Borromean windows of AAAAB and its parts, in soft-core wells

Particles move in the three-dimensional continuum at zero total momentum, with H = Σkᵢpᵢ² + gΣxᵢⱼ v(rᵢⱼ), p = −i∇ and v(r) = 1.5 exp(−(r/0.7)²) − exp(−r²). Here k = ħ²/2m is 1 for A and 1 for B, and x is 0 for AA and 1 for AB. Like particles are bosons. For AAB, AAAB and AAAAB, numbered as written, bound the critical g above which H has negative spectrum. Which can be bound while none of their parts is?

Bounds are rounded outwards (lower ones down, upper ones up), which can only narrow a proved window. The table's ratios come from the printed bounds, and are also rounded outwards.

Counting nodes at zero energy shows that p² + gv first binds at g₀ ∈ [7.2314, 7.2315]. So a pair binds at g₀(kᵢ + kⱼ)/x, which is in [14.462, 14.463] for AB.
If the kinetic energy T is at least Σaᵢⱼpᵢⱼ², with each pᵢⱼ conjugate to rᵢⱼ, then H ≥ 0 for g ≤ g₀ min(a/x). The naive shares (kᵢ + kⱼ)/(number of bodies − 1) drop each pair's overall motion, and Hall and Post's (kᵢ + kⱼ)(mᵢ + mⱼ)/Σm do not. Better still, take a simplex with squared edges Dᵢⱼ, put (Dⱼₗ − Dᵢₗ)/2Dᵢⱼ of each spectator's pₗ into pᵢⱼ, match T whenever pᵢ = −pⱼ and the rest vanish, and tune D until a is nearly proportional to x. Shares and their equations are exact rationals, used unrounded, and decimals of a/x are rounded down. In the other direction, a trial state has negative energy above g = ⟨T⟩/⟨−Σxv⟩.

AAB. For AB, the naive a/x = 1 gives 7.231, and Hall and Post's 4/3 gives 9.641. Edges D₁₂ = 38 and D₁₃ = 26 give p₁₂ = (p₁ − p₂)/2 and p₁₃ = (p₁ − p₃)/2 − (3/13)p₂. Matching needs
a₁₂ + (361/338) a₁₃ = 2
(1/4) a₁₂ + (725/676) a₁₃ = 2
so T = (4/363) p₁₂² + (676/363) (p₁₃² + p₂₃²). Now a/x ≥ 1.862, and nothing binds up to 13.464.

AAAB. For AB, the naive a/x = 2/3 gives 4.820, and Hall and Post's 1 gives 7.231. Edges D₁₂ = 136 and D₁₄ = 91 give p₁₂ = (p₁ − p₂)/2 and p₁₄ = (p₁ − p₄)/2 − (45/182)(p₂ + p₃). Matching needs
(3/2) a₁₂ + 1.1168 a₁₄ ≈ 2
(1/2) a₁₂ + 1.1278 a₁₄ ≈ 2
so T ≈ 0.01939 (p₁₂² + p₁₃² + p₂₃²) + 1.765 (p₁₄² + p₂₄² + p₃₄²). Now a/x ≥ 1.764, and nothing binds up to 12.756.

AAAAB. For AB, the naive a/x = 1/2 gives 3.615, and Hall and Post's 4/5 gives 5.785. Edges D₁₂ = 55 and D₁₅ = 36 give p₁₂ = (p₁ − p₂)/2 and p₁₅ = (p₁ − p₅)/2 − (19/72)(p₂ + p₃ + p₄). Matching needs
2 a₁₂ + 1.1671 a₁₅ ≈ 2
(3/4) a₁₂ + 1.1672 a₁₅ ≈ 2
so T ≈ 0.0002644 (p₁₂² + p₁₃² + p₁₄² + p₂₃² + p₂₄² + p₃₄²) + 1.713 (p₁₅² + p₂₅² + p₃₅² + p₄₅²). Now a/x ≥ 1.713, and nothing binds up to 12.387.

Sums of correlated Gaussians (their number and time in brackets) give upper bounds. The last column is the critical g relative to the g at which one of the cluster's pairs first binds, so it is at most 1.
cluster | critical g ≥ | ≤, small basis | ≤, large basis | ratio
AAB | 13.464 | 14.579 (8, 0.1 s) | 14.363 (32, 1 s) | [0.930, 0.994]
AAAB | 12.756 | 14.503 (6, 0.2 s) | 14.166 (28, 2.6 s) | [0.881, 0.980]
AAAAB | 12.387 | 14.155 (6, 1.2 s) | 13.943 (28, 29 s) | [0.856, 0.965]
AAB is bound with no bound part for 14.363 < g ≤ 14.462. AAAB has negative spectrum before any pair does, but AAB is only excluded up to 13.464, so which of them binds first is undecided. AAAAB has negative spectrum before any pair does, but AAAB is only excluded up to 12.756, so which of them binds first is undecided.